Error bounds on the dipole moment μ_z of SBr

SBr has a bond of 2.15 Å, with z pointing from S to Br. Ĥ is the Coulomb Hamiltonian of 9 electrons (42 more are frozen) in 8 orbitals: 12σ² 5π⁴ 6π³ of Hartree–Fock (ROHF) in cc-pVTZ, and the 3 virtual combinations with the largest summed exchange integrals with them. Its rounded integrals define a finite-basis problem, not the continuum one. Energies are in mEh, with totals counted from E(ROHF) = −2969.983 Eh. The spin-averaged Fock levels are 12σ −518 (53% on Br), 5π −494/−471, 6π −370/−223, 13σ 255 (57% on S) and 2δ 811. Percentages are uncertified weights of orbitals on atoms and, below, of vectors in excitations i → a of the ROHF determinant (only the largest are listed).

ψ is the lowest of 588 ²B₂ states (in C₂v), and A is the dipole moment μ_z, Σqz over all charges q, about the centre of nuclear charge (in D). Operators are projected on these states. Enclose ⟨A⟩ in ψ from the means E, a and standard deviations σ, Δ of Ĥ, A in trial states φ: configuration interaction truncated by excitation rank. A sharp floor under the second level may be used. Bounds are rounded outwards. Widths are taken from the printed bounds; other table entries, intermediate steps and diagnostics use unrounded values.

As an exception, ratios quoted in the text come from the printed numbers. Bounds on sin θ are rounded up, and the worst-case cos θ down.

The one-electron matrix of A has the rounded eigenvalues −3.22, −3.1, −2.51, 6.37, 6.95, 7.02, 7.04, 7.14, and the frozen electrons add −13.03. Filling the unrounded ones from either end with 5 up spins and 4 down spins gives A₋ = −11 ≤ A ≤ A₊ = 49.7. Shell by shell, ROHF gives −13.025 (frozen electrons) + 2×1.838 (12σ) − 4×0.879 (5π) + 3×4.217 (6π) ≈ −0.2. The determinant's Δ² = 2×4.47² (12σ → 13σ) + 2.57² (5π → 6π) ≈ 6.82², and its σ² = 208² is 28% 6π² → 2δ², 25% 5π 6π → 2δ² and 23% 12σ² → 13σ². The second ²B₂ level (89% 5π → 6π), rounded down, is β = 140. A verified Cholesky factorization of Ĥ − β plus a rank-one term proves that only ψ lies below it (this step needs the whole matrix, and is not timed below).

Write ψ = φ cos θ + χ sin θ, with χ ⊥ φ. Any admixture of levels above β adds to the spread of φ's energy, so (Temple, Eckart) tan θ ≤ σ/(β − E), which for CISD is 39.18/(140 + 30.9): at worst, sin θ = 0.2235 and cos θ = 0.9747. If B ⪰ 0 has mean b in φ, Cauchy–Schwarz gives ⟨B⟩ ≥ ⟨ψ|B|φ⟩²/b ≥ (b cos θ − Δ sin θ)²/b for a positive bracket (Weinhold). Here a = 0.16 and Δ = 6.166. For B = A + 11 the bracket is 11.16×0.9747 − 6.166×0.2235 = 9.50, so ⟨A⟩ ≥ −11 + 9.50²/11.16 ≈ −3.0. For B = 49.7 − A the bracket is 49.54×0.9747 − 6.166×0.2235 = 46.91, so ⟨A⟩ ≤ 49.7 − 46.91²/49.54 ≈ 5.3.

The same steps for each trial state, with the milliseconds taken to find it, give:
φ | dimension | ms | E | σ | a | Δ | sin θ ≤ | lower | upper
ROHF | 1 | <0.1 | 0.0 | 208 | −0.22 | 6.82 | 0.830 | A₋ | 39.8
CIS | 6 | 0.2 | −0.9 | 205 | −0.22 | 6.82 | 0.824 | A₋ | 39.5
CISD | 78 | 0.5 | −30.9 | 39.2 | 0.16 | 6.17 | 0.224 | −3.0 | 5.3
CISDT | 246 | 4 | −31.3 | 27.6 | 0.14 | 6.14 | 0.159 | −2.0 | 3.4
CISDTQ | 460 | 15 | −31.6 | 3.28 | 0.15 | 6.13 | 0.0191 | −0.09 | 0.41
CISDTQ5 | 568 | 24 | −31.6 | 0.396 | 0.149 | 6.13 | 0.00231 | 0.120 | 0.178
CISDTQ56 | 587 | 27 | −31.6 | 0.0117 | 0.1493 | 6.13 | 6.84×10⁻⁵ | 0.1484 | 0.1502

The ROHF value, −0.21503, is first excluded by CISDTQ, and CISDTQ56 proves that correlation in this space raises ⟨A⟩ by 0.3634 to 0.3653 D. ⟨A⟩ is positive, as CISDTQ5 is the first to prove, so that the S end is the negative one; ROHF has it wrong. The width at CISDTQ56 is 0.49% of 0.364, the distance from ROHF's −0.215 to the uncertified true 0.149.

Diagonalization (uncertified) gives E₀ = −31.56 and ⟨A⟩ = 0.14931, and locates the slack. For some of the trial states, the table compares the bound on sin θ that an exact E₀ would allow with the true value, and then shows what the error χ is made of and how much it changes ⟨A⟩:
φ | E − E₀ | Eckart's √((E − E₀)/(β − E₀)) | true sin θ | χ | unsigned cosine of χ and (A − a)φ | linear term, sin 2θ ⟨χ, Aφ⟩ | ⟨A⟩ − a
CISD | 0.61 | 0.060 | 0.018 | 58% triples | 0.053 | −0.012 | −0.011
CISDT | 0.26 | 0.040 | 0.0098 | 96% quadruples | 0.046 | 0.0055 | 0.0057
CISDTQ | 0.0027 | 0.0040 | 0.00085 | 97% 5-fold excitations | 0.025 | −0.00026 | −0.00025
CISDTQ5 | 3.1×10⁻⁵ | 0.00043 | 7.9×10⁻⁵ | 99% 6-fold excitations | 0.0065 | 6.3×10⁻⁶ | 6.3×10⁻⁶

At CISDT, the bound on sin θ is 16 times the truth: it allows for an error only 172 above E₀, while the root-mean-square excitation is 2820. For CISDT, (A − a)φ is 97% singles and χ mainly quadruples, and taking the two as parallel overstates the linear term 22-fold.

With CISDTQ56's sin θ ≤ 6.84×10⁻⁵, other observables are bounded too:
observable | range | ROHF | a | Δ | lower | upper
kinetic energy, ½Σp² over the 9 active electrons (in Eh) | [17.92, 25.2] | 20.1532 | 20.16448 | 0.740 | 20.16437 | 20.16459
spatial extent, Σr² over the 9 active electrons, about the centre of nuclear charge (in a₀²) | [73.3, 108.7] | 85.9465 | 85.97409 | 3.32 | 85.97363 | 85.97455

Varying S–Br, with new orbitals, CISDTQ56 gives:
S–Br | β − E | σ | sin θ ≤ | range | a | Δ | lower | upper
2.15 Å | 172 | 0.0117 | 6.84×10⁻⁵ | [−11, 49.7] | 0.1493 | 6.13 | 0.1484 | 0.1502
2.50 Å | 127 | 0.00406 | 3.20×10⁻⁵ | [−13.4, 59.3] | −0.70755 | 6.44 | −0.70796 | −0.70713
2.90 Å | 92 | 0.00117 | 1.28×10⁻⁵ | [−15.4, 69.1] | −1.35178 | 6.55 | −1.35195 | −1.35161
3.40 Å | 67 | 0.000353 | 5.27×10⁻⁶ | [−17.6, 81] | −1.63216 | 6.55 | −1.63224 | −1.63209

So ⟨A⟩ falls at each step from 2.15 Å to 3.40 Å, and it has opposite signs at 2.15 Å and 2.50 Å.